Raising a lower bound with T1 and T2 operators, a few at a time: 7 electrons in 5 orbitals of ClO at 1.80 Å

ClO, with its nuclei 1.80 Å apart along z. We keep 7 electrons in 5 localized ROHF/cc-pVTZ orbitals of the doublet, and freeze the other 18. Filled in the mean field: 1 = σ(Cl–O), 2 = py(Cl), 3 = px(O). Half filled: 4 = py(O). Empty: 5 = σ*(Cl–O).

Let a_p and b_p remove an up and a down electron from orbital p, and E_pq = a_p†a_q + b_p†b_q. Then H = Σ h_pq E_pq + ½ Σ (pq|rs) (E_pq E_rs − δ_qr E_ps) is defined by these rounded integrals, with h_pq = h_qp and (pq|rs) = (qp|rs) = (rs|pq). Any others are set to zero. That can drop small repulsion integrals, apart from their mean field, which we add to h. With that and the rounding, this H is only a model of the active space. Energies are in millihartree.
h11 = −3841, h22 = −2671, h33 = −3732, h44 = −3721, h55 = −3151, h15 = 493, h24 = −251
(11|11) = 643, (11|22) = 402, (11|33) = 559, (11|44) = 559, (11|55) = 558, (22|22) = 518, (22|33) = 281, (22|44) = 295, (22|55) = 405, (33|33) = 794, (33|44) = 716, (33|55) = 518, (44|44) = 797, (44|55) = 522, (55|55) = 532
(12|12) = 20, (13|13) = 31, (14|14) = 28, (15|15) = 176, (24|24) = 25, (25|25) = 21, (34|34) = 39, (35|35) = 23, (45|45) = 24
(11|15) = −79, (11|24) = 35, (22|15) = 88, (22|24) = −43, (33|15) = −204, (33|24) = 76, (44|15) = −201, (44|24) = 87, (55|15) = −61, (55|24) = 21
(12|14) = 10, (12|25) = 17, (12|45) = −9, (13|35) = −24, (14|25) = −2, (14|45) = −24, (15|24) = −51, (23|34) = 6

E₀ is the lowest energy of this finite-basis H for N↑ = 4 up and N↓ = 3 down electrons. Write u_p = a_p†a_p and d_p = b_p†b_p for the occupations. ⟨H⟩ is linear in the moments, the expectation values of normal-ordered products, which make up the reduced density matrices (RDMs). As H is real, we can take the state to be real, so that a product and its adjoint have the same moment. Minimizing ⟨H⟩ over all values of the moments that meet a chosen set of necessary conditions is a semidefinite program, and gives a lower bound (the variational 2-RDM method, or bootstrap).

The N-representability conditions that we impose are:
- Sum rules: ⟨(N↑ − 4)X⟩ = ⟨(N↓ − 3)X⟩ = 0, where X is 1, a_p†a_q or b_p†b_q.
- The square O†O has ⟨O†O⟩ ≥ 0 for every real combination O of the operators in a chosen basis, so that their moment matrix ⟨A†B⟩ is positive semidefinite. It has a block for each way of changing N↑ and N↓: a†a (with b†b and 1), a†b, b†a, aa, ba, bb, a†a†, a†b†, b†b†, a, b, a† and b†. Complete blocks give the P (pair), Q (hole pair) and G (particle–hole) conditions.

For a cubic operator O, the three-body terms cancel in the anticommutator {O†, O} = O†O + OO†, which we take as its square. So ⟨{O†, O}⟩ ≥ 0 is one more condition on the same moments (Erdahl). Cubic operators in the basis get blocks of their own, with entries ⟨{A†, B}⟩. The blocks are a†aa (with b†ba), b†bb (with a†ba), a†bb and b†aa, which if complete give the T2 condition, and aaa, baa, bba and bbb, which give T1. As in the T2′ condition, blocks a†aa and b†bb can also take linear operators L′ and L″, through ⟨(O + L′)†(O + L′) + (O + L″)(O + L″)†⟩ ≥ 0.

This H is small enough to diagonalize, so we do that first. To make a trial state, we take the main kets of the exact lowest state, and optimize and round their amplitudes. This trial state, which we don't normalize, gives an upper bound. In its kets, pq creates the singlet pair a_p†b_q† + a_q†b_p†, pp creates a_p†b_p†, and a lone p creates a_p†.
ψ = 500|11 22 33 4⟩ − 78|22 33 55 4⟩ − 45|11 33 44 2⟩ − 35|15 33 44 2⟩ − 32|22 33 45 1⟩ − 14|11 22 55 4⟩ − 12|11 33 55 4⟩ − 10|15 22 33 4⟩ + 8|11 44 55 2⟩ − 6|33 44 55 2⟩ + 5|11 33 55 2⟩ − 3|25 33 44 1⟩
Its energy is U ≈ −14377.641, and its correlation energy, counted from its first ket, is 38. The orbitals hold 1.94, 1.98, 2.00, 1.02 and 0.06 electrons. By the gap we mean U minus the lower bound, and by a gain or loss a rise or fall of the lower bound. We also use E₀ to judge our progress and decide when to stop.

We start with every linear and quadratic operator in the basis. The bound is then −14378.465.

At each step we look for single operators or small groups that would rule out the current minimizer, and shortlist them, mainly by cheap estimates that use ψ. We try each candidate by solving again, and keep the one that raises the bound most per operator. Those that we show or work through are picked afterwards: the winner, and a sample that favours large gains and violations. Choices are made before rounding, and ties or very near ties are broken arbitrarily. Gains, losses and computed bounds follow from the rounded gaps, so a very small gain or loss shows as zero. Moments, matrix entries, weights and other diagnostics are each rounded from unrounded values, so they can disagree in the last digits, or show as zero when small. Numbers are computed in floating point unless they are called proved. Proved bounds are rounded outwards, and the windows between them come from the printed numbers, as do percentages. By the minimizer we mean the optimal moments, taken near their analytic centre if they aren't unique.

The dual solution is a certificate: it writes ⟨H⟩ as the bound plus nonnegative terms, such as weighted squares. A term's slack is its value in ψ, so the slacks add up to the gap and show where the bound, or ψ, falls short. In a tight certificate, an operator's square can therefore have a large weight only if the operator nearly annihilates ψ. A certificate's split into squares isn't unique, so squares that we quote in different places can come from different splits. If a square averages to −v at the minimizer, forcing it up to zero should raise the bound by about kv²/2, where k is its stiffness. A new operator often gains more than that, since it allows other squares too. One extra solve gives the stiffness of every square: 1/k = gᵀ(∇²Φ)⁻¹g, where g is the gradient of that average with respect to the independent moments, and Φ = −μ Σ log det is the interior-point solver's barrier, summed over the blocks and scalar inequalities, at the central path's point with μ = gap/200.

Step 1. The gap is 0.824. We try 12 candidates, and show 7.
Slack in each block or other part of the certificate, leaving out any that rounds to zero: a†a 0.59, a†b 0.07, a†b† 0.14, b†b† 0.02.
Terms with most slack, taking at most one from each block: the square of a1†a5 + 0.86 b1†b5 + 0.48 d2 − 0.43 u4 + … with weight 364 has 0.45.
(a) The minimizer has ⟨u5⟩ = 0.0371 (0.0339 in ψ) and ⟨d5⟩ = 0.0331 (0.0307 in ψ). For A = b5b1a5, B = b3b1a3 and C = b2b1a2,
⟨{A†, A}⟩ = 1 − ⟨u5⟩ − ⟨d1⟩ − ⟨d5⟩ + ⟨u5d1⟩ + ⟨u5d5⟩ + ⟨d1d5⟩ = 0.0005
⟨{A†, B}⟩ = ⟨a3†b3†b5a5⟩ = −0.041, ⟨{B†, B}⟩ = 1 − ⟨u3⟩ − ⟨d1⟩ − ⟨d3⟩ + ⟨u3d1⟩ + ⟨u3d3⟩ + ⟨d1d3⟩ = 0.96
⟨{A†, C}⟩ = ⟨a2†b2†b5a5⟩ = −0.021, ⟨{B†, C}⟩ = ⟨a2†b2†b3a3⟩ = 0.00, ⟨{C†, C}⟩ = 1 − ⟨u2⟩ − ⟨d1⟩ − ⟨d2⟩ + ⟨u2d1⟩ + ⟨u2d2⟩ + ⟨d1d2⟩ = 0.95
So O = A + 0.04B + 0.02C has ⟨{O†, O}⟩ = −0.0017, against 0.00040 in ψ.
Adding b2b1a2, b3b1a3 and b5b1a5 would give the enlarged matrix the lowest eigenvalue −0.0017, whose eigenvector's square has stiffness 53000, which suggests a gain of 0.077. They gain 0.087, though none of them helps alone.
(b) The minimizer has ⟨u1d4⟩ = 0.021 (0.016 in ψ) and ⟨d1a1†a5⟩ = −0.0101 (−0.0131 in ψ; coefficient −158 in ⟨H⟩). For A = a1†b4b1, B = a5†b4b1 and C = a1†b5b2,
⟨{A†, A}⟩ = ⟨u1⟩ − ⟨u1d1⟩ − ⟨u1d4⟩ + ⟨d1d4⟩ = 0.0059
⟨{A†, B}⟩ = ⟨a1†a5⟩ − ⟨d1a1†a5⟩ − ⟨d4a1†a5⟩ = −0.0143, ⟨{B†, B}⟩ = ⟨u5⟩ − ⟨u5d1⟩ − ⟨u5d4⟩ + ⟨d1d4⟩ = 0.032
⟨{A†, C}⟩ = ⟨b1†b4†b5b2⟩ = 0.0069, ⟨{B†, C}⟩ = 0, ⟨{C†, C}⟩ = ⟨u1⟩ − ⟨u1d2⟩ − ⟨u1d5⟩ + ⟨d2d5⟩ = 0.032
So O = A + 0.4B − 0.2C has ⟨{O†, O}⟩ = −0.0019, against 0.00001 in ψ.
Adding a1†b4b1, a1†b5b2 and a5†b4b1 would give eigenvalue −0.0015 and stiffness 23000, so we expect 0.026. They gain 0.049, though none of them helps alone.
(c) The minimizer has ⟨u4d5⟩ = 0.0327 (0.0306 in ψ). For A = a4†b5b1,
⟨{A†, A}⟩ = ⟨u4⟩ − ⟨u4d1⟩ − ⟨u4d5⟩ + ⟨d1d5⟩ = −0.0015
So O = A has ⟨{O†, O}⟩ = −0.0015, against 0.00013 in ψ.
Adding a4†b5b1 would give eigenvalue −0.0015 and stiffness 110000, so we expect 0.12. It gains 0.145.
Gains from other candidates: a1†b4b1, a1†b5b4 and a5†b4b1 → 0.032; a1†b5b1 and a4†b4b1 → 0.069; a1†b5b1, a4†b4b1 and a4†b5b4 → 0.097; b3b1a3, b5b1a5 and b4b2a5 → 0.055.
We keep a4†b5b1, which takes two electrons from σ(Cl–O) and σ*(Cl–O) and puts one into py(O).

Step 2. The gap is 0.679. We try 17 candidates, and show 6.
(a) The minimizer has ⟨u1b1†b5⟩ = 0.0490 (0.0474 in ψ; coefficient −158 in ⟨H⟩) and ⟨a1†a5⟩ = −0.0174 (−0.0189 in ψ; coefficient 986 in ⟨H⟩). For A = a1†b5b2, B = a1†b2b1, C = a5†b5b2 and D = a5†b2b1,
⟨{A†, A}⟩ = ⟨u1⟩ − ⟨u1d2⟩ − ⟨u1d5⟩ + ⟨d2d5⟩ = 0.0319
⟨{A†, B}⟩ = ⟨u1b1†b5⟩ − ⟨d2b1†b5⟩ = 0.0051, ⟨{B†, B}⟩ = ⟨u1⟩ − ⟨u1d1⟩ − ⟨u1d2⟩ + ⟨d1d2⟩ = 0.0055
⟨{A†, C}⟩ = ⟨a1†a5⟩ − ⟨d2a1†a5⟩ − ⟨d5a1†a5⟩ = 0.0142, ⟨{B†, C}⟩ = ⟨a1†b5†b1a5⟩ = 0.0042, ⟨{C†, C}⟩ = ⟨u5⟩ − ⟨u5d2⟩ − ⟨u5d5⟩ + ⟨d2d5⟩ = 0.0073
⟨{A†, D}⟩ = ⟨a1†b1†b5a5⟩ = −0.1482, ⟨{B†, D}⟩ = ⟨a1†a5⟩ − ⟨d1a1†a5⟩ − ⟨d2a1†a5⟩ = 0.0182, ⟨{C†, D}⟩ = ⟨u5b1†b5⟩ − ⟨d2b1†b5⟩ = −0.041, ⟨{D†, D}⟩ = ⟨u5⟩ − ⟨u5d1⟩ − ⟨u5d2⟩ + ⟨d1d2⟩ = 0.95
So O = A − 0.8B − 0.5C + 0.15D has ⟨{O†, O}⟩ = −0.0031, against 0.00003 in ψ.
Adding a1†b2b1, a1†b5b2, a5†b2b1 and a5†b5b2 would give eigenvalue −0.0016 and stiffness 48000, so we expect 0.061. They gain 0.159.
(b) The minimizer has ⟨u4d5⟩ = 0.0319 (0.0306 in ψ). For A = a4†b5b1, B = a1†b5b2 and C = a5†b4b1,
⟨{A†, A}⟩ = ⟨u4⟩ − ⟨u4d1⟩ − ⟨u4d5⟩ + ⟨d1d5⟩ = 0
⟨{A†, B}⟩ = −⟨a1†b1†b2a4⟩ = −0.0022, ⟨{B†, B}⟩ = ⟨u1⟩ − ⟨u1d2⟩ − ⟨u1d5⟩ + ⟨d2d5⟩ = 0.032
⟨{A†, C}⟩ = −⟨a4†b4†b5a5⟩ = 0.0017, ⟨{B†, C}⟩ = 0, ⟨{C†, C}⟩ = ⟨u5⟩ − ⟨u5d1⟩ − ⟨u5d4⟩ + ⟨d1d4⟩ = 0.03
So O = A + 0.1B − 0.05C has ⟨{O†, O}⟩ = −0.00022, against 0.00013 in ψ.
Adding a1†b5b2 and a5†b4b1 would give eigenvalue −0.00024 and stiffness 460000, so we expect 0.013. They gain 0.028, and separately they gain 0.020 and 0.013.
Gains from other candidates: a1†b2b1 → 0.003; a1†b2b1, a1†b5b2 and a5†b2b1 → 0.103; a4†b4b2 → 0.035; a5†b4b1 → 0.013.
We keep a1†b2b1, a1†b5b2, a5†b2b1 and a5†b5b2. To see why a1†b5b2 and a5†b2b1 go together, note that a1†b5b2|22 33 55 4⟩ = a5†b2b1|11 22 33 4⟩. These kets have amplitudes −78 and 500 in ψ, so they cancel in a1†b5b2 + 0.16 a5†b2b1. Its square averages to 0.0081 in ψ, against 0.031 for a1†b5b2 alone. The new certificate has a5†b2b1 in the square of a1†b5b2 − 0.77 a1†b2b1 − 0.58 a5†b5b2 + 0.15 a5†b2b1 + …, with weight 90.

Step 3. The gap is 0.520. We try 14 candidates, and show 6.
Slack by part: a†a 0.35, a†b 0.05, a†b† 0.07, b†b† 0.04, a†bb 0.01.
Terms with most slack: the square of a1†a5 + 0.95 b1†b5 − 0.48 u4 + 0.44 d2 + … with weight 269 has 0.33.
The minimizer has ⟨b1†b2†b5b4⟩ = −0.069 (−0.061 in ψ; coefficient 98 in ⟨H⟩) and ⟨u5d4⟩ = 0.0117 (0.0090 in ψ). For A = a1†b2b1, B = a5†b4b1, C = a1†b5b4 and D = a5†b2b1,
⟨{A†, A}⟩ = ⟨u1⟩ − ⟨u1d1⟩ − ⟨u1d2⟩ + ⟨d1d2⟩ = 0.0057
⟨{A†, B}⟩ = −⟨a1†b4†b2a5⟩ = 0.01136, ⟨{B†, B}⟩ = ⟨u5⟩ − ⟨u5d1⟩ − ⟨u5d4⟩ + ⟨d1d4⟩ = 0.0317
⟨{A†, C}⟩ = ⟨b1†b2†b5b4⟩ = −0.0694, ⟨{B†, C}⟩ = ⟨a1†b1†b5a5⟩ = −0.1477, ⟨{C†, C}⟩ = ⟨u1⟩ − ⟨u1d4⟩ − ⟨u1d5⟩ + ⟨d4d5⟩ = 0.950
⟨{A†, D}⟩ = ⟨a1†a5⟩ − ⟨d1a1†a5⟩ − ⟨d2a1†a5⟩ = 0.0179, ⟨{B†, D}⟩ = −⟨u5b2†b4⟩ + ⟨d1b2†b4⟩ = 0.0891, ⟨{C†, D}⟩ = 0, ⟨{D†, D}⟩ = ⟨u5⟩ − ⟨u5d1⟩ − ⟨u5d2⟩ + ⟨d1d2⟩ = 0.95
So O = A + B + 0.22C − 0.1D has ⟨{O†, O}⟩ = −0.0013, against 0.00015 in ψ.
Adding a1†b5b4 and a5†b4b1 would give eigenvalue −0.0010 and stiffness 26000, so we expect 0.013. They gain 0.110, and separately they gain 0.022 and 0.014.
Other candidates:
add | lowest eigenvector of the enlarged matrix | eigenvalue −v | eigenvector's square in ψ | k | kv²/2 | gain
a1†b4b1 | 0.8 a1†b4b1 + 0.4 a1†b2b1 + 0.4 a5†b5b2 − 0.3 a1†b5b2 + … | −0.00065 | 0.000045 | 60000 | 0.013 | 0.027
a2†b5b1 | 0.9 a4†b5b1 + 0.3 a1†b5b2 − 0.2 a1†b2b1 + 0.1 a2†b5b1 + … | −0.000075 | 0.000016 | 1500000 | 0.004 | 0.009
a2†b4b2 | a2†b4b2 + 0.2 a4†b5b1 + 0.1 a1†b5b2 − 0.1 a1†b2b1 + … | −0.00040 | 0.000075 | 160000 | 0.013 | 0.027
a4†b4b2 | 0.9 a4†b4b2 + 0.4 a1†b5b2 − 0.3 a5†b5b2 − 0.2 a1†b2b1 + … | −0.00059 | 0.00037 | 71000 | 0.012 | 0.020
a5†b5b4 | 0.6 a1†b5b2 − 0.5 a1†b2b1 + 0.5 a5†b5b4 − 0.4 a5†b5b2 + … | −0.00043 | 0.000046 | 110000 | 0.010 | 0.047
We keep a1†b5b4 and a5†b4b1. Note that (a1†b2b1)†|15 33 44 2⟩ = (a1†b5b4)†|11 22 33 4⟩ and (a1†b2b1)†|25 33 44 1⟩ = −(a1†b5b4)†|11 22 33 4⟩. In ψ, |15 33 44 2⟩, |25 33 44 1⟩ and |11 22 33 4⟩ have amplitudes −35, −3 and 500, so they cancel in the adjoint of a1†b2b1 + 0.064 a1†b5b4. Its square averages to 0.00041 in ψ, against 0.0043 for a1†b2b1 alone. The new certificate has a1†b5b4 in the square of a1†b2b1 − 0.62 a1†b5b2 + 0.56 a5†b5b2 + 0.1 a1†b5b4 + …, with weight 170, and its cross terms with a1†b5b4 supply 34 of the coefficient 98 of ⟨b1†b2†b5b4⟩ in ⟨H⟩.

Step 4. The gap is 0.410. We try 14 candidates, and show 5.
The minimizer has ⟨u5d1⟩ = 0.0087 (0.0067 in ψ) and ⟨u5d5⟩ = 0.0257 (0.0250 in ψ). For A = a5†b5b1 and B = a4†b5b4,
⟨{A†, A}⟩ = ⟨u5⟩ − ⟨u5d1⟩ − ⟨u5d5⟩ + ⟨d1d5⟩ = 0.00365
⟨{A†, B}⟩ = −⟨a4†b1†b4a5⟩ = −0.0607, ⟨{B†, B}⟩ = ⟨u4⟩ − ⟨u4d4⟩ − ⟨u4d5⟩ + ⟨d4d5⟩ = 0.949
So O = A + 0.06B has ⟨{O†, O}⟩ = −0.00022, against 0.000051 in ψ.
Adding a4†b5b4 and a5†b5b1 would give eigenvalue −0.00023 and stiffness 86000, so we expect 0.002. They gain 0.004, though neither helps alone.
Other candidates:
add | eigenvector | −v | in ψ | k | kv²/2 | gain
a1†b4b1 | 0.9 a1†b4b1 − 0.4 a1†b5b2 + 0.2 a4†b5b1 + 0.1 a5†b4b1 + … | −0.00072 | 0.000001 | 61000 | 0.016 | 0.047
a2†b5b1, a4†b4b2, a5†b5b4 | 0.8 a4†b4b2 − 0.4 a5†b5b4 − 0.3 a5†b5b2 + 0.3 a2†b5b1 + … | −0.0013 | 0.00001 | 66000 | 0.056 | 0.098
a4†b4b2 | 0.8 a4†b4b2 − 0.4 a5†b5b2 − 0.3 a1†b2b1 + 0.3 a1†b5b2 + … | −0.00077 | 0.00031 | 63000 | 0.019 | 0.027
a5†b5b4 | 0.7 a5†b5b4 + 0.6 a1†b5b2 + 0.2 a5†b2b1 − 0.1 a1†b2b1 + … | −0.00046 | 0.000030 | 100000 | 0.011 | 0.020
We keep a1†b4b1, which takes two electrons from σ(Cl–O) and py(O) and puts one into σ(Cl–O).

Step 5. The gap is 0.363. We try 13 candidates, and show 6.
Terms with most slack: the square of b1†b5 + 0.9 a1†a5 − 0.59 u4 + 0.48 d2 + … with weight 177 has 0.22; the square of a3†b5 + 0.32 a3†b1 + 0.11 a1†b3 − 0.04 a5†b3 with weight 212 has 0.044.
add | eigenvector | −v | in ψ | k | kv²/2 | gain
a2†b5b1 | 0.9 a4†b5b1 − 0.3 a1†b2b1 − 0.2 a5†b4b1 + 0.1 a2†b5b1 + … | −0.000062 | 0.000013 | 2300000 | 0.004 | 0.009
a3†b3b2 | 0.7 a1†b4b1 − 0.5 a1†b2b1 − 0.3 a3†b3b2 − 0.3 a1†b5b2 + … | −0.000066 | 0.000019 | 830000 | 0.002 | 0.005
a3†b4b3 | 0.6 a1†b2b1 + 0.5 a3†b4b3 + 0.4 a5†b4b1 − 0.3 a1†b4b1 + … | −0.00020 | 0.000019 | 300000 | 0.006 | 0.027
a4†b4b2 | 0.8 a4†b4b2 − 0.4 a5†b5b2 − 0.3 a4†b5b1 − 0.3 a1†b2b1 + … | −0.00058 | 0.00026 | 80000 | 0.013 | 0.018
a4†b5b4, a5†b5b1 | a5†b5b1 + 0.06 a4†b5b4 | −0.00010 | 0.000036 | 130000 | 0.001 | 0.001
a5†b5b4 | 0.8 a5†b5b4 + 0.5 a1†b5b2 + 0.2 a5†b5b2 + 0.1 a5†b2b1 + … | −0.00092 | 0.000027 | 85000 | 0.036 | 0.044
We keep a5†b5b4, which takes two electrons from py(O) and σ*(Cl–O) and puts one into σ*(Cl–O).

Step 6. The gap is 0.319. We try 13 candidates, and show 5.
Slack by part: a†a 0.165, a†b 0.048, a†b† 0.038, b†b† 0.056, a†bb 0.012.
(a) The minimizer has ⟨d1d4⟩ = 0.016 (0.013 in ψ) and ⟨d4d5⟩ = 0.0067 (0.0043 in ψ). For A = b4†b5b1, B = a4†b3a3 and C = a4†b5a5,
⟨{A†, A}⟩ = ⟨d4⟩ − ⟨d1d4⟩ + ⟨d1d5⟩ − ⟨d4d5⟩ = 0.00411
⟨{A†, B}⟩ = 0, ⟨{B†, B}⟩ = ⟨u4⟩ − ⟨u3u4⟩ + ⟨u3d3⟩ − ⟨u4d3⟩ = 0.0065
⟨{A†, C}⟩ = ⟨a4†b1†b4a5⟩ = 0.0602, ⟨{B†, C}⟩ = ⟨a3†b3†b5a5⟩ = −0.036, ⟨{C†, C}⟩ = ⟨u4⟩ − ⟨u4u5⟩ − ⟨u4d5⟩ + ⟨u5d5⟩ = 0.96
So O = A − 0.4B − 0.08C has ⟨{O†, O}⟩ = −0.00064, against 0.00072 in ψ.
Adding a4†b3a3, a4†b5a5 and b4†b5b1 would give eigenvalue −0.00057 and stiffness 140000, so we expect 0.023. They gain 0.021, though none of them helps alone.
(b) The minimizer has ⟨u4d4⟩ = 0.020 (0.017 in ψ) and ⟨a4†b5†b4a5⟩ = 0.0018 (0.0027 in ψ; coefficient 48 in ⟨H⟩). For A = a4†b4b2, B = a5†b5b2 and C = a1†b5b2,
⟨{A†, A}⟩ = ⟨u4⟩ − ⟨u4d2⟩ − ⟨u4d4⟩ + ⟨d2d4⟩ = 0.0036
⟨{A†, B}⟩ = −⟨a4†b5†b4a5⟩ = −0.0018, ⟨{B†, B}⟩ = ⟨u5⟩ − ⟨u5d2⟩ − ⟨u5d5⟩ + ⟨d2d5⟩ = 0.0071
⟨{A†, C}⟩ = −⟨a1†b4†b5a4⟩ = −0.0095, ⟨{B†, C}⟩ = ⟨a1†a5⟩ − ⟨d2a1†a5⟩ − ⟨d5a1†a5⟩ = 0.0126, ⟨{C†, C}⟩ = ⟨u1⟩ − ⟨u1d2⟩ − ⟨u1d5⟩ + ⟨d2d5⟩ = 0.0313
So O = A − 0.7B + 0.6C has ⟨{O†, O}⟩ = −0.0011, against 0.00057 in ψ.
Adding a4†b4b2 would give eigenvalue −0.00093 and stiffness 67000, so we expect 0.029. It gains 0.045.
Gains from other candidates: a2†b5b1 → 0.006; a2†b4b2 → 0.038; a3†b4b3 → 0.012.
We keep a4†b4b2, which takes two electrons from py(Cl) and py(O) and puts one into py(O).

Step 7. The gap is 0.274. We try 12 candidates, and show 6.
(a) The minimizer has ⟨d4⟩ = 0.025 (0.021 in ψ) and ⟨d5⟩ = 0.0316 (0.0307 in ψ). For A = b5b2a1, B = b5b4a1 and C = b5b4a5,
⟨{A†, A}⟩ = 1 − ⟨u1⟩ − ⟨d2⟩ − ⟨d5⟩ + ⟨u1d2⟩ + ⟨u1d5⟩ + ⟨d2d5⟩ = 0.00656
⟨{A†, B}⟩ = −⟨b2†b4⟩ + ⟨u1b2†b4⟩ + ⟨d5b2†b4⟩ = 0.00482, ⟨{B†, B}⟩ = 1 − ⟨u1⟩ − ⟨d4⟩ − ⟨d5⟩ + ⟨u1d4⟩ + ⟨u1d5⟩ + ⟨d4d5⟩ = 0.00625
⟨{A†, C}⟩ = ⟨a1†b2†b4a5⟩ = 0.0667, ⟨{B†, C}⟩ = −⟨a1†a5⟩ + ⟨d4a1†a5⟩ + ⟨d5a1†a5⟩ = 0.0185, ⟨{C†, C}⟩ = 1 − ⟨u5⟩ − ⟨d4⟩ − ⟨d5⟩ + ⟨u5d4⟩ + ⟨u5d5⟩ + ⟨d4d5⟩ = 0.951
So O = A − 0.6B − 0.06C has ⟨{O†, O}⟩ = −0.00022, against 0.00035 in ψ.
Adding b5b2a1, b5b4a1 and b5b4a5 would give eigenvalue −0.00016 and stiffness 200000, so we expect 0.003. They gain 0.004, though none of them helps alone.
(b) The minimizer has ⟨u4d4⟩ = 0.020 (0.017 in ψ). For A = a4†b4b2, B = a2†b5b1 and C = a5†b2b1,
⟨{A†, A}⟩ = ⟨u4⟩ − ⟨u4d2⟩ − ⟨u4d4⟩ + ⟨d2d4⟩ = 0.00382
⟨{A†, B}⟩ = 0, ⟨{B†, B}⟩ = ⟨u2⟩ − ⟨u2d1⟩ − ⟨u2d5⟩ + ⟨d1d5⟩ = 0.0043
⟨{A†, C}⟩ = ⟨a4†b1†b4a5⟩ = 0.0597, ⟨{B†, C}⟩ = −⟨a2†b2†b5a5⟩ = 0.023, ⟨{C†, C}⟩ = ⟨u5⟩ − ⟨u5d1⟩ − ⟨u5d2⟩ + ⟨d1d2⟩ = 0.95
So O = A + 0.3B − 0.07C has ⟨{O†, O}⟩ = −0.00046, against 0.000024 in ψ.
Adding a2†b5b1 would give eigenvalue −0.00050 and stiffness 470000, so we expect 0.059. It gains 0.042.
(c) The minimizer has ⟨u2d4⟩ = 0.025 (0.021 in ψ). For A = a2†b4b2,
⟨{A†, A}⟩ = ⟨u2⟩ − ⟨u2d2⟩ − ⟨u2d4⟩ + ⟨d2d4⟩ = −0.00040
So O = A has ⟨{O†, O}⟩ = −0.00040, against 0.00013 in ψ.
Adding a2†b4b2 would give eigenvalue −0.00053 and stiffness 240000, so we expect 0.034. It gains 0.035.
Gains from other candidates: a3†b3b2 → 0.003; a3†b4b3 → 0.010; b2b1a2, b3b1a3 and b5b1a5 → 0.002.
We keep a2†b5b1, which takes two electrons from σ(Cl–O) and σ*(Cl–O) and puts one into py(Cl). Since a2†b5b1 puts an electron into the nearly full py(Cl), and its adjoint puts an electron into the nearly full σ(Cl–O), both nearly annihilate ψ, and its square averages to only 0.0045 there. The new certificate has a2†b5b1 in the square of a4†b4b2 + 0.52 a4†b5b1 − 0.5 a1†b4b1 + 0.39 a2†b5b1 − 0.12 a5†b2b1 + …, with weight 71, and its cross terms with a2†b5b1 supply 6.4 of the coefficient 42 of ⟨a2†b2†b5a5⟩ in ⟨H⟩.

Step 8. The gap is 0.232. We try 12 candidates, and show 6.
Terms with most slack: the square of b1†b5 + 0.51 a1†a5 − 0.44 u4 + 0.38 d2 + … with weight 167 has 0.12; the square of a3†b5 + 0.26 a3†b1 + 0.1 a1†b3 − 0.04 a5†b3 with weight 237 has 0.05.
add | eigenvector | −v | in ψ | k | kv²/2 | gain
a5†b2a3, b3†b4b1, b3†b5b2, b3†b5b4 | 0.9 b3†b5b2 − 0.4 b3†b4b1 + 0.1 b3†b5b4 − 0.03 a5†b2a3 | −0.00012 | 0.00016 | 140000 | 0.001 | 0.002
a1†b3b2, a3†b5b4, a5†b3b2, a5†b4b3 | 0.9 a5†b4b3 + 0.3 a1†b3b2 + 0.08 a5†b3b2 + 0.04 a3†b5b4 | −0.0010 | 0.00010 | 85000 | 0.043 | 0.076
a3†b3b2 | 0.6 a5†b5b2 + 0.5 a1†b4b1 + 0.5 a5†b5b4 − 0.4 a3†b3b2 + … | −0.000067 | 0.0000030 | 500000 | 0.001 | 0.005
a3†b4b3 | 0.6 a5†b5b4 + 0.5 a3†b4b3 + 0.4 a1†b5b2 + 0.3 a5†b4b1 + … | −0.00019 | 0.000004 | 240000 | 0.004 | 0.009
b2b1a1, b5b2a1, b5b2a5 | 0.8 b5b2a1 + 0.6 b5b2a5 − 0.06 b2b1a1 | −0.00015 | 0.00075 | 170000 | 0.002 | 0.002
b2b1a1, b3b2a3, b5b2a5, b5b4a5 | b5b2a5 − 0.2 b2b1a1 + 0.09 b5b4a5 + 0.04 b3b2a3 | −0.0013 | 0.00014 | 110000 | 0.093 | 0.102
We keep b2b1a1, b3b2a3, b5b2a5 and b5b4a5. The new certificate has b3b2a3 in the square of b5b2a5 − 0.15 b2b1a1 + 0.09 b5b4a5 + 0.03 b3b2a3, with weight 152, and its cross terms with b3b2a3 supply 10 of the coefficient 46 of ⟨a3†b3†b5a5⟩ in ⟨H⟩.

Step 9. The gap is 0.130. We try 15 candidates, and show 7.
Slack by part: a†a 0.064, a†b 0.024, a†b† 0.018, b†b† 0.006, a†bb 0.003, bba 0.015.
Terms with most slack: the square of b1†b5 − 0.35 u4 + 0.32 d5 + 0.3 d2 + … with weight 144 has 0.064; the square of a3†b5 + 0.45 a3†b1 + 0.12 a1†b3 − 0.03 a5†b3 with weight 138 has 0.023; the square of b5b2a5 − 0.15 b2b1a1 + 0.09 b5b4a5 + 0.03 b3b2a3 with weight 152 has 0.015.
(a) The minimizer has ⟨u2d4⟩ = 0.0230 (0.0206 in ψ). For A = a2†b4b2,
⟨{A†, A}⟩ = ⟨u2⟩ − ⟨u2d2⟩ − ⟨u2d4⟩ + ⟨d2d4⟩ = −0.00027
So O = A has ⟨{O†, O}⟩ = −0.00027, against 0.00013 in ψ.
Adding a2†b4b2 would give eigenvalue −0.00039 and stiffness 240000, so we expect 0.018. It gains 0.028.
(b) The minimizer has ⟨d4⟩ = 0.0230 (0.0206 in ψ) and ⟨d5b2†b4⟩ = 0.0018 (0.0013 in ψ; coefficient 42 in ⟨H⟩). For A = b5b4a1, B = b5b2a1, C = b5b2a5 and D = b2b1a1,
⟨{A†, A}⟩ = 1 − ⟨u1⟩ − ⟨d4⟩ − ⟨d5⟩ + ⟨u1d4⟩ + ⟨u1d5⟩ + ⟨d4d5⟩ = 0.00532
⟨{A†, B}⟩ = −⟨b2†b4⟩ + ⟨u1b2†b4⟩ + ⟨d5b2†b4⟩ = 0.00483, ⟨{B†, B}⟩ = 1 − ⟨u1⟩ − ⟨d2⟩ − ⟨d5⟩ + ⟨u1d2⟩ + ⟨u1d5⟩ + ⟨d2d5⟩ = 0.00712
⟨{A†, C}⟩ = ⟨a1†b4†b2a5⟩ = −0.01130, ⟨{B†, C}⟩ = −⟨a1†a5⟩ + ⟨d2a1†a5⟩ + ⟨d5a1†a5⟩ = −0.01253, ⟨{C†, C}⟩ = 1 − ⟨u5⟩ − ⟨d2⟩ − ⟨d5⟩ + ⟨u5d2⟩ + ⟨u5d5⟩ + ⟨d2d5⟩ = 0.03157
⟨{A†, D}⟩ = ⟨b1†b2†b5b4⟩ = −0.0635, ⟨{B†, D}⟩ = ⟨b1†b5⟩ − ⟨u1b1†b5⟩ − ⟨d2b1†b5⟩ = −0.0406, ⟨{C†, D}⟩ = −⟨a1†b1†b5a5⟩ = 0.1470, ⟨{D†, D}⟩ = 1 − ⟨u1⟩ − ⟨d1⟩ − ⟨d2⟩ + ⟨u1d1⟩ + ⟨u1d2⟩ + ⟨d1d2⟩ = 0.953
So O = A − 0.9B − 0.5C + 0.1D has ⟨{O†, O}⟩ = −0.00025, against 0.00029 in ψ.
Adding b5b2a1 and b5b4a1 would give eigenvalue −0.00033 and stiffness 740000, so we expect 0.040. They gain 0.053, and separately they gain 0.010 and 0.003.
Gains from other candidates: a3†b3b2 → 0.013; a3†b4b3 → 0.005; b5b2a1, b4b3a3 and b2b1a5 → 0.037; b2b1a5 → 0.019; b4b1a5 → 0.002.
We keep a2†b4b2, which takes two electrons from py(Cl) and py(O) and puts one into py(Cl).

Step 10. The gap is 0.102. We try 13 candidates, and show 6.
add | eigenvector | −v | in ψ | k | kv²/2 | gain
a3†b3b2 | 0.7 a3†b3b2 − 0.6 a4†b4b2 + 0.3 a5†b5b2 − 0.2 a2†b5b1 + … | −0.00011 | 0.000001 | 200000 | 0.001 | 0.002
b4b1a1 | b5b2a5 − 0.2 b2b1a1 + 0.1 b4b1a1 + 0.07 b5b4a5 + … | −0.000029 | 0.000061 | 17000000 | 0.007 | 0.005
b5b2a1 | b5b2a5 + 0.3 b5b2a1 − 0.1 b2b1a1 + 0.07 b5b4a5 + … | −0.000056 | 0.00012 | 3500000 | 0.005 | 0.008
b5b2a1, b5b4a1 | 0.6 b5b2a5 − 0.6 b5b4a1 + 0.6 b5b2a1 − 0.1 b2b1a1 + … | −0.00025 | 0.000075 | 480000 | 0.015 | 0.029
b5b2a1, b5b4a1, b2b1a5 | 0.7 b5b2a5 + 0.5 b5b2a1 − 0.5 b5b4a1 − 0.2 b2b1a5 + … | −0.00032 | 0.00012 | 380000 | 0.019 | 0.032
b2b1a5 | b5b2a5 − 0.3 b2b1a5 − 0.2 b2b1a1 + 0.07 b5b4a5 + … | −0.000094 | 0.00015 | 780000 | 0.003 | 0.006
We keep b5b2a1 and b5b4a1. Since b5b2a1 takes an electron from the nearly empty σ*(Cl–O), and its adjoint puts an electron into the nearly full py(Cl), both nearly annihilate ψ, and its square averages to only 0.0073 there. The new certificate has b5b2a1 in the square of b5b2a5 + 0.64 b5b2a1 − 0.64 b5b4a1 − 0.17 b2b1a1 + …, with weight 162, and its cross terms with b5b2a1 supply 35 of the coefficient 142 of ⟨d2b1†b5⟩ in ⟨H⟩.

Step 11. The gap is 0.073. We try 13 candidates, and show 10.
Slack by part: a†a 0.005, a†b 0.029, a†b† 0.012, b†b† 0.001, a†bb 0.002, bba 0.024.
add | eigenvector | −v | in ψ | k | kv²/2 | gain
a1†b2a3, a1†b4a3, a5†b2a3, a5†b4a3, b3†b5b4 | 0.9 a5†b4a3 − 0.4 a1†b2a3 − 0.3 a1†b4a3 − 0.09 a5†b2a3 + … | −0.00035 | 0.000019 | 92000 | 0.006 | 0.006
a1†b3b2, a3†b2b1, a3†b4b1, a3†b5b2, a5†b3b2 | 0.8 a3†b2b1 − 0.5 a3†b5b2 − 0.2 a1†b3b2 + 0.1 a3†b4b1 + … | −0.00046 | 0.000017 | 220000 | 0.023 | 0.033
a1†b3b2, a3†b2b1, a3†b5b2, a3†b5b4 | a3†b2b1 − 0.2 a3†b5b2 − 0.2 a1†b3b2 + 0.04 a3†b5b4 | −0.00035 | 0.000084 | 260000 | 0.016 | 0.018
a3†b3b2 | 0.9 a3†b3b2 + 0.3 a1†b2b1 + 0.2 a5†b5b2 − 0.2 a4†b4b2 + … | −0.00021 | 0.000001 | 130000 | 0.003 | 0.006
b4b1a1 | 0.9 b5b2a5 + 0.3 b5b2a1 − 0.2 b5b4a1 + 0.2 b4b1a1 + … | −0.000022 | 0.000066 | 7100000 | 0.002 | 0.003
b4b3a3, b5b1a4, b2b1a5 | 0.7 b5b2a1 + 0.5 b5b2a5 − 0.4 b2b1a5 − 0.3 b5b4a1 + … | −0.00013 | 0.00012 | 560000 | 0.005 | 0.009
b4b3a3, b2b1a5 | 0.7 b5b2a1 + 0.6 b5b2a5 − 0.4 b5b4a1 − 0.3 b2b1a5 + … | −0.000091 | 0.00013 | 750000 | 0.003 | 0.007
b2b1a5 | 0.8 b5b2a5 + 0.4 b5b2a1 − 0.4 b5b4a1 − 0.1 b2b1a5 + … | −0.000026 | 0.00011 | 3100000 | 0.001 | 0.003
b2b1a5, b4b1a5 | 0.7 b5b2a5 + 0.4 b5b2a1 − 0.4 b5b4a1 − 0.3 b2b1a5 + … | −0.000082 | 0.000092 | 800000 | 0.003 | 0.009
b4b1a5 | 0.7 b5b2a5 − 0.5 b5b4a1 + 0.5 b5b2a1 + 0.1 b4b1a5 + … | −0.000011 | 0.000074 | 20000000 | 0.001 | 0.002
We keep a1†b3b2, a3†b2b1, a3†b4b1, a3†b5b2 and a5†b3b2. The new certificate has a5†b3b2 in the square of a3†b2b1 − 0.64 a3†b5b2 − 0.22 a1†b3b2 + 0.024 a5†b3b2 + …, with weight 100.

With 23 operators added, the bound is −14377.681 and the gap is 0.040. We stop here, because little is left to gain in this way.

To judge what completing one block would gain, we can add up kv²/2 over the negative eigenvectors that it would have at the last minimizer:
block | lowest eigenvalue | Σ kv²/2 | gain
a†aa | −0.00026 | 0.053 | 0.038
b†bb | −0.00051 | 0.10 | 0.038
a†bb | −0.00020 | 0.021 | 0.032
b†aa | 0 | 0 | 0.000
aaa | 0.0018 | 0 | 0.000
baa | 0.0001 | 0 | 0.000
bba | −0.00020 | 0.007 | 0.015
bbb | 0 | 0 | 0.000
Completing every cubic block would leave a gap of 0.002.

Call an orbital full if it holds over 1.5 electrons in ψ, empty if under 0.5, and otherwise half-full. This is what the bound loses when a whole class of operators is taken out of the basis, leaving aside the constant and any linear operators:
takes electrons from | puts them into | operators | loss
full, full | full | 3 | 0.259
full, half-full | full | 3 | 0.133
empty, full | full | 3 | 0.239
empty, half-full | full | 1 | 0.018
empty, full | half-full | 1 | 0.187
full, half-full | half-full | 1 | 0.041
full, full | empty | 2 | 0.163
full, half-full | empty | 1 | 0.005
empty, full | empty | 1 | 0.122
empty, half-full | empty | 1 | 0.088
full, full, full | – | 2 | 0.124
empty, full, full | – | 1 | 0.037
empty, full, half-full | – | 1 | 0.026
empty, empty, full | – | 1 | 0.130
empty, empty, half-full | – | 1 | 0.046

The sum-of-squares certificate for the conditions that we chose, rounded to rational numbers and verified in exact arithmetic, proves E₀ ≥ −14377.681. These are some of its main squares:
weight | operator | slack
598 | a1†b1† + 0.18 a5†b1† + 0.18 a1†b5† + 0.16 a5†b5† + … | <0.0001
248 | a1†b2b1 + 0.58 a5†b5b2 − 0.53 a1†b5b2 − 0.25 a1†b4b1 + … | 0.002
163 | b5b2a5 + 0.57 b5b2a1 − 0.55 b5b4a1 − 0.17 b2b1a1 + … | 0.021
158 | a1†b4b1 + 0.6 a5†b5b4 − 0.34 a4†b4b2 − 0.26 a2†b4b2 + … | <0.0001
100 | a3†b2b1 − 0.64 a3†b5b2 − 0.22 a1†b3b2 + 0.18 a3†b4b1 + … | 0.001
68 | a4†b4b2 + 0.37 a2†b4b2 + 0.33 a2†b5b1 + 0.2 a5†b4b1 + … | 0.0001
Note that b5b2a5|22 33 55 4⟩ = −b2b1a1|11 22 33 4⟩. These kets have amplitudes −78 and 500 in ψ, so they cancel in b5b2a5 − 0.16 b2b1a1. Its square averages to 0.0088 in ψ, against 0.032 for b5b2a5 alone.

With the trial state, we have proved −14377.681 ≤ E₀ ≤ −14377.641, a window of 0.040, or 0.11% of ψ's correlation energy. Our earlier diagonalization gave E₀ ≈ −14377.644, so the lower bound is off by 0.037 and the upper by 0.003.